Bounds on the strength of the ²B₁u → ²Ag line of BeH₂⁺

BeH₂⁺ is linear, in the order H–Be–H along z. It has Be–H = 1.46 Å. Ĥ is the Coulomb Hamiltonian of 3 electrons in all 23 cc-pVDZ orbitals outside a frozen core of 2 electrons, where Hartree–Fock (ROHF) fills 2σg² 1σu¹. Its rounded integrals define a finite-basis problem, not the continuum one. Energies are in mEh, with totals counted from E(ROHF) = −15.346 Eh. The lowest spin-averaged Fock levels are 2σg −760 (55% on H), 1σu −605 (55% on H), 1πu −180 (100% on Be), 3σg −96 (59% on Be), 2σu −3 and 4σg 54. Percentages are uncertified weights of orbitals on sets of like atoms and, below, of vectors in excitations i → a of the ROHF determinant (only the largest are listed).

ψ₀ is the lowest of 612 ²B₁u states and ψ₁ the lowest of 622 ²Ag states (in D₂h), ω above it. In the full point group, either may be one component of a degenerate level. Bound T = |⟨ψ₁|Σz|ψ₀⟩|, with the sum over electrons, in bohr, and this component's oscillator strength f = ⅔ωT² (ω in Eh), given sharp floors under the next level of each symmetry. The trial pairs φ₀, φ₁ start from the determinant with ROHF's occupations and its best combination of single excitations (rank 0/1), and are improved by the Ritz method in their Krylov spaces. Bounds are rounded outwards. Widths are taken from the printed bounds; other table entries, intermediate steps and diagnostics use unrounded values.

As exceptions, the bounds on f, the wavelength and the rate come from the printed ones on T and ω. The sines s₀ and s₁ and the margin e are rounded up, and the percentage after “at least” down.

ψ₁ is 93% 2σg → 1σu. The second levels, rounded down and proved by untimed Cholesky factorizations, are β = 327 for ²B₁u (81% 2σg → 3σg) and 253 for ²Ag (45% 1σu → 3σg). Filling the highest eigenvalues of z in these orbitals, 3.85 and 3.38, with 3 electrons gives ‖Σz‖ ≤ 11.1.

A trial state with mean energy E and spread σ is within an angle tan θ ≤ σ/(β − E) of its target; call the resulting sines s₀ and s₁. Let t = |⟨φ₁|Σz|φ₀⟩|, and let Δ_j = √(‖Σz φ_j‖² − t²) be the size of whatever else the operator makes of φ_j. Splitting each ψ along and across its φ, Cauchy–Schwarz puts T within e = s₁Δ₀ + s₀Δ₁ + s₀s₁‖Σz‖ of t cos θ₀ cos θ₁.

At Krylov 4, tan θ₀ ≤ 58.89/(327 + 58.0) and tan θ₁ ≤ 26.59/(253 + 13.7), so s₀ = 0.152 and s₁ = 0.0992. There t = 1.716, Δ₀ = 1.72 (38% 1σu → 3σg and 27% 2σg → 3σu) and Δ₁ = 1.85 (50% 2σg → 3σg and 28% 2σg → 4σg). So e = 0.0992×1.72 + 0.152×1.85 + 0.152×0.0992×11.1 ≈ 0.62, and T lies between 0.9836×1.716 − e and 1.716 + e, in [1.0, 2.4]. Temple's corrections σ²/(β − E) are 9.01 and 2.65, which put ω in [41, 54] about E₁ − E₀ = 44.3.
trial pair | dimensions | ms | t | Δ₀ | Δ₁ | s₀ | s₁ | T | ω | f
rank 0/1 | 1/15 | 0.3 | 1.820 | 2.02 | 1.84 | 0.660 | 0.733 | [0, 9.9] | [−248, 274] | ≤ 18
Krylov 2 | 2/2 | 2 | 1.797 | 1.91 | 1.82 | 0.432 | 0.445 | [0, 5.6] | [−31, 117] | ≤ 2.5
Krylov 4 | 4/4 | 3 | 1.716 | 1.72 | 1.85 | 0.152 | 0.0992 | [1.0, 2.4] | [41, 54] | [0.02, 0.21]
Krylov 6 | 6/6 | 4 | 1.667 | 1.67 | 1.88 | 0.0716 | 0.0370 | [1.43, 1.90] | [45.5, 48.0] | [0.062, 0.116]
Krylov 8 | 8/8 | 5 | 1.641 | 1.65 | 1.90 | 0.0282 | 0.0115 | [1.56, 1.72] | [46.21, 46.56] | [0.074, 0.092]
Krylov 12 | 12/12 | 7 | 1.626 | 1.65 | 1.91 | 0.00411 | 0.00282 | [1.613, 1.639] | [46.321, 46.331] | [0.0803, 0.0830]
Krylov 16 | 16/16 | 9 | 1.625 | 1.65 | 1.91 | 0.000475 | 0.000710 | [1.6232, 1.6274] | [46.324, 46.325] | [0.08136, 0.08180]

At Krylov 16, 56% of e comes from the upper state's angle alone; the upper state is 267 below its β, and the lower one 387. T's interval, of first order in the errors, is 0.26% of its middle wide, while ω's, of second order, is 0.0022%. So in this model the line lies at 983.5 to 983.6 nm, and the rate of emission from ψ₁ into ψ₀ alone, 4ω³T²/3c³, is between 5.61×10⁶ and 5.64×10⁶ per second. The starting pair gives f = 0.0462, at least 43% too low.

Varying Be–H, with new orbitals, Krylov 16 gives:
Be–H | upper state | s₀ | s₁ | T | ω
1.30 Å | 94% 2σg → 1σu | 0.000269 | 0.000132 | [1.5782, 1.5796] | [43.543, 43.544]
1.46 Å | 93% 2σg → 1σu | 0.000475 | 0.000710 | [1.6232, 1.6274] | [46.324, 46.325]
1.70 Å | 89% 2σg → 1σu | 0.00109 | 0.00318 | [1.582, 1.600] | [47.193, 47.196]
2.00 Å | 77% 2σg → 1σu and 15% 1σu → 3σg | 0.00313 | 0.0172 | [1.231, 1.325] | [43.186, 43.227]
2.30 Å | 57% 2σg → 1σu and 26% 1σu → 3σg | 0.00655 | 0.0391 | [0.60, 0.84] | [31.92, 32.10]

So T is higher at 1.46 Å than at any other value shown. The energy ω is higher at 1.70 Å than at any other value shown.